Two strictly correlated electrons in a dot of 15 squares

In the continuous plane, the density ρ is constant on unit squares, listed with their lowest corners: A (1,0) 0.2, B (2,0) 0.15, C (3,0) 0.1, D (4,0) 0.05, E (0,1) 0.2, F (2,1) 0.2, G (3,1) 0.1, H (4,1) 0.15, J (0,2) 0.15, K (2,2) 0.05, L (3,2) 0.15, M (4,2) 0.1, P (2,3) 0.15, Q (3,3) 0.2, R (4,3) 0.05. Pairs at distance d repel with w = 1/d. V is the least mean repulsion of any plan, a joint distribution of the 2 positions with density ρ.

Bounds on V are rounded outwards (lower ones down, upper ones up). Gaps come from the printed numbers.

With ∫rρ = (5.35, 3.75) and ∫r²ρ ≈ 27.43, the mean d² of a pair is at most 2(27.43 − 42.69/2) ≈ 12.2, which would need a fixed centre of mass. As w is falling and convex in d², V ≥ 0.286.

A plan on cell centres becomes a continuous one, with the same distances, when all particles slide together across their cells. This one gives V ≤ 0.330:
probability | cells | d² | repulsion, rounded
0.1 | AL | 8 | 0.354
0.1 | AM | 13 | 0.277
0.1 | BP | 9 | 0.333
0.05 | BQ | 10 | 0.316
0.05 | CJ | 13 | 0.277
0.05 | CP | 10 | 0.316
0.05 | DK | 8 | 0.354
0.15 | EH | 16 | 0.250
0.05 | EL | 10 | 0.316
0.15 | FQ | 5 | 0.447
0.05 | FR | 8 | 0.354
0.1 | GJ | 10 | 0.316

For a lower bound, take any plan and round each coordinate up or down at random, independently and without bias, to a mesh of spacing h. That adds a variance of h²/6 on average, so if w″ ≤ κ the repulsion rises by at most κh²/6 for each pair and axis, or κh²/3 in all. Lowering 1/d to (3c² − d²)/(2c³) for d < c makes κ = 2/c³. Whatever the plan, each cell's weight goes equally to its corners, giving node occupations m. So for any potential u on the nodes, the rounded plan costs at least the mesh bound, Σmu + min(repulsion − Σu), minimized over all their configurations. For h = 1 and c = 3.2, with an optimal u rounded:
y = 0, x = 1, 2, 3, 4, 5: m = 0.05, 0.0875, 0.0625, 0.0375, 0.0125; u = 0.053, 0.092, 0.102, 0.068, 0.022
y = 1, x = 0, 1, 2, 3, 4, 5: m = 0.05, 0.1, 0.1375, 0.1375, 0.1, 0.05; u = 0.028, 0.094, 0.164, 0.183, 0.135, 0.061
y = 2, x = 0, 1, 2, 3, 4, 5: m = 0.0875, 0.0875, 0.0625, 0.125, 0.125, 0.0625; u = 0.036, 0.11, 0.183, 0.198, 0.142, 0.069
y = 3, x = 0, 1, 2, 3, 4, 5: m = 0.0375, 0.0375, 0.05, 0.1375, 0.125, 0.0375; u = 0.017, 0.071, 0.137, 0.153, 0.111, 0.042
y = 4, x = 2, 3, 4, 5: m = 0.0375, 0.0875, 0.0625, 0.0125; u = 0.061, 0.076, 0.042, 0
Rounded down, Σmu is 0.2241 and the minimum is 0.071, with particles at (1, 2) and (5, 2).

Finer meshes, with upper bounds from sliding plans across cells of side h (the best of which stands for V in gap/V), give
h | nodes | c | mesh bound | κh²/3, rounded up | V ≥ | V ≤ | gap/V | time
1 | 27 | 3.2 | 0.295 | 0.021 | 0.274 | 0.330 | 18% | 0.03 s
1/2 | 83 | 3 | 0.3041 | 0.0062 | 0.2979 | 0.3158 | 5.8% | 0.03 s
1/3 | 169 | 2.9 | 0.3068 | 0.0031 | 0.3037 | 0.3129 | 3.0% | 0.07 s
1/4 | 285 | 2.9 | 0.3072 | 0.0018 | 0.3054 | 0.3119 | 2.1% | 0.2 s
1/6 | 607 | 2.8 | 0.3087 | 0.0009 | 0.3078 | 0.3113 | 1.1% | 0.7 s
1/8 | 1049 | 2.8 | 0.30887 | 0.00048 | 0.30839 | 0.31110 | 0.87% | 2 s

Averages over the finest plan (uncertified):
one electron in | its partner's position | distance
A, around (1.5, 0.5) | (3.7, 2.8) | 3.3
B, around (2.5, 0.5) | (3.2, 3.5) | 3.2
C, around (3.5, 0.5) | (2.2, 3.3) | 3.2
D, around (4.5, 0.5) | (2.3, 2.4) | 3.0
E, around (0.5, 1.5) | (3.9, 2.0) | 3.5
F, around (2.5, 1.5) | (3.6, 2.8) | 2.9
G, around (3.5, 1.5) | (0.4, 2.3) | 3.3
H, around (4.5, 1.5) | (1.1, 1.9) | 3.5
J, around (0.5, 2.5) | (3.7, 1.3) | 3.5
K, around (2.5, 2.5) | (3.7, 0.4) | 3.0
L, around (3.5, 2.5) | (0.9, 0.7) | 3.3
M, around (4.5, 2.5) | (1.5, 1.2) | 3.3
P, around (2.5, 3.5) | (3.2, 0.5) | 3.1
Q, around (3.5, 3.5) | (2.2, 0.7) | 3.2
R, around (4.5, 3.5) | (2.4, 1.4) | 3.0